Order of two Bloch levels at k = (1/2, 1/2, 0) in a body-centred tetragonal lattice with space group I422

A particle in the infinite continuum has H = −∇² + V, with

V = −0.2 C₁ − 0.2 C₂ − 0.1 C₃
C₁ = cos x cos z + cos y cos z
C₂ = cos x cos y
C₃ = sin 2x sin y sin z − sin x sin 2y sin z

The coordinates are the phases bᵢ·r of the conventional cell's reciprocal basis, so ∇² = ∂x² + ∂y² + 0.25∂z², with energies in units of ħ²b₁²/2m. Reciprocal vectors G = (h, j, l) have integer entries with h + j + l even, and |G|² = h² + j² + 0.25l².

At Bloch vector k = (1/2, 1/2, 0), sector A is odd under (x, y, z) → (−x, −y, z) and (−y, −x, −z). Sector B is even under (−x, −y, z) and (−y, −x, −z). Bound their lowest levels, E_A and E_B, and Δ = E_B − E_A.

Bounds are rounded outwards (lower ones down, upper ones up), and each term in a sum's upper bound is rounded up. Percentages and bounds on Δ come from the printed numbers.

Term by term V ≥ −(0.2×2 + 0.2×1 + 0.1×2) = −0.8, and subdividing the cell proves V ≥ v = −0.601.

Sector A has symmetrized waves of kinetic energy 0.5, 0.75, 1.5, …, of which eight are needed.

function | kinetic energy t | mean square
f₁ = sin(x/2 + y/2) | 0.5 | 1/2
f₂ = sin(3x/2 − y/2) − sin(x/2 − 3y/2) | 2.5 | 1
f₃ = sin(3x/2 + y/2) sin z − sin(x/2 + 3y/2) sin z | 2.75 | 1/2
f₄ = sin(3x/2 + y/2) cos z + sin(x/2 + 3y/2) cos z | 2.75 | 1/2
f₅ = sin(3x/2 + 3y/2) | 4.5 | 1/2
f₆ = sin(3x/2 − 3y/2) sin z | 4.75 | 1/4
f₇ = sin(5x/2 − y/2) sin z + sin(x/2 − 5y/2) sin z | 6.75 | 1/2
f₈ = sin(5x/2 + 3y/2) sin z − sin(3x/2 + 5y/2) sin z | 8.75 | 1/2

C₁f₁ = (1/2) f₄
C₂f₁ = −(1/4) f₁ + (1/4) f₂ + (1/4) f₅
C₃f₁ = (1/4) f₃ − (1/2) f₆ + (1/4) f₇ − (1/4) f₈
Vf₁ = 0.05 f₁ − 0.05 f₂ − 0.025 f₃ − 0.1 f₄ − 0.05 f₅ + 0.05 f₆ − 0.025 f₇ + 0.025 f₈

So f₁ has energy θ = 0.5 + 0.05 = 0.55, and squared couplings (after normalization) w₂ = 0.05²×2 = 0.005, w₃ = 0.025² = 0.000625, w₄ = 0.1² = 0.01, w₅ = 0.05² = 0.0025, w₆ = 0.05²/2 = 0.00125, w₇ = 0.025² = 0.000625 and w₈ = 0.025² = 0.000625. Orthogonal to f₁, H ≥ t + v ≥ 0.75 − 0.601 = 0.149. By the Schur complement, any E below 0.149 with Σ w/(t + v − E) ≤ θ − E is a lower bound. At E = 0.14 the sum is 0.005/1.759 + 0.010625/2.009 + 0.0025/3.759 + 0.00125/4.009 + 0.000625/6.009 + 0.000625/8.009 ≤ 0.003 + 0.006 + 0.001 + 0.001 + 0.001 + 0.001 = 0.013, and θ − E = 0.41, so E_A ≥ 0.14. Temple's inequality gives nothing from f₁, since 0.149, the bound on the sector's second level, doesn't exceed θ. V averages −0.05 in f₄, so f₁ + u f₄ has energy (0.55 − 0.2 u + 2.7 u²)/(1 + u²), and u = 0.046 gives E_A ≤ 0.55.

Sector B starts at t = 0.5, 0.75, 1.5, …, of which eight are needed.

function | t | mean square
g₁ = cos(x/2 + y/2) | 0.5 | 1/2
g₂ = cos(x/2 − y/2) cos z | 0.75 | 1/4
g₃ = cos(3x/2 − y/2) + cos(x/2 − 3y/2) | 2.5 | 1
g₄ = cos(3x/2 + y/2) cos z + cos(x/2 + 3y/2) cos z | 2.75 | 1/2
g₅ = cos(3x/2 + y/2) sin z − cos(x/2 + 3y/2) sin z | 2.75 | 1/2
g₆ = cos(3x/2 + 3y/2) | 4.5 | 1/2
g₇ = cos(5x/2 − y/2) sin z − cos(x/2 − 5y/2) sin z | 6.75 | 1/2
g₈ = cos(5x/2 + 3y/2) sin z − cos(3x/2 + 5y/2) sin z | 8.75 | 1/2

C₁g₁ = g₂ + (1/2) g₄
C₂g₁ = (1/4) g₁ + (1/4) g₃ + (1/4) g₆
C₃g₁ = −(1/4) g₅ + (1/4) g₇ − (1/4) g₈
Vg₁ = −0.05 g₁ − 0.2 g₂ − 0.05 g₃ − 0.1 g₄ + 0.025 g₅ − 0.05 g₆ − 0.025 g₇ + 0.025 g₈

Here θ = 0.5 − 0.05 = 0.45, and w₂ = 0.2²/2 = 0.02, w₃ = 0.05²×2 = 0.005, w₄ = 0.1² = 0.01, w₅ = 0.025² = 0.000625, w₆ = 0.05² = 0.0025, w₇ = 0.025² = 0.000625 and w₈ = 0.025² = 0.000625. E must stay below 0.75 − 0.601 = 0.149. At E = 0.09 the sum is 0.02/0.059 + 0.005/1.809 + 0.010625/2.059 + 0.0025/3.809 + 0.000625/6.059 + 0.000625/8.059 ≤ 0.339 + 0.003 + 0.006 + 0.001 + 0.001 + 0.001 = 0.351, and θ − E = 0.36, so E_B ≥ 0.09. Temple fails, as 0.149 ≤ θ. V averages −0.05 in g₂, so g₁ + u g₂ has energy (0.45 − 0.2 u + 0.35 u²)/(1 + 0.5 u²), and u = 0.64 gives E_B ≤ 0.39.

So far −0.46 ≤ Δ ≤ 0.25, which leaves the order open. Now let P project on a sector's n functions of least kinetic energy, listed above or not. Ritz's upper bound ignores the rest. Schur's lower bound keeps the couplings to them, but lowers V to −0.601 among them. Aronszajn's lowers W = V + 0.601 ≥ 0 to WP(PWP)⁻¹PW, and also bounds the second level, which Temple's inequality needs.

sector | n | Ritz (upper) | Schur | Aronszajn | Temple | (upper − best lower)/splitting | time
A | 1 | 0.55 | 0.14 | 0.14 | no bound | 241% | 4 ms
A | 3 | 0.550 | 0.538 | 0.538 | 0.464 | 7.0% | 4 ms
A | 7 | 0.5424 | 0.5409 | 0.5409 | 0.5201 | 0.88% | 5 ms
A | 18 | 0.54129 | 0.54109 | 0.54109 | 0.53632 | 0.12% | 6 ms
A | 40 | 0.54110994 | 0.54110948 | 0.54110948 | 0.54108806 | 0.00027% | 10 ms
B | 1 | 0.45 | 0.09 | 0.12 | −0.34 | 194% | 5 ms
B | 3 | 0.385 | 0.367 | 0.367 | 0.296 | 11% | 5 ms
B | 7 | 0.3721 | 0.3704 | 0.3704 | 0.3567 | 1.0% | 4 ms
B | 18 | 0.37082 | 0.37065 | 0.37065 | 0.36797 | 0.10% | 6 ms
B | 40 | 0.37067262 | 0.37067237 | 0.37067237 | 0.37066381 | 0.00015% | 10 ms

Hence −0.17043757 ≤ Δ ≤ −0.17043686, and B is lower. Among all the levels at this k (uncertified), E_A is band 2 and E_B is band 1.

First-order perturbation theory gives Δ = −0.1. Second order gives 0.55 − 0.005/2 − 0.010625/2.25 − 0.0025/4 − 0.00125/4.25 − 0.000625/6.25 − 0.000625/8.25 ≈ 0.541683 for A, which is provably too high, by about 0.34% of |Δ|. For B it gives 0.45 − 0.02/0.25 − 0.005/2 − 0.010625/2.25 − 0.0025/4 − 0.000625/6.25 − 0.000625/8.25 ≈ 0.361977, which is provably too low, by about 5.1% of |Δ|.

Against E_B ≈ 0.370672, at n = 7 the Ritz value, 0.372076, is 0.001404 too high and the Schur bound, 0.370447, is 0.000225 too low. The omitted part of the state has mean kinetic energy 4.3 and mean potential −0.08 (uncertified), where the bound assumes −0.601. Giving every omitted function the least of their kinetic energies, 3.5, makes the Schur bound 0.369795, which multiplies its error by 3.9. Using the floor −0.8 instead makes the Schur bound 0.370340, which multiplies its error by 1.5.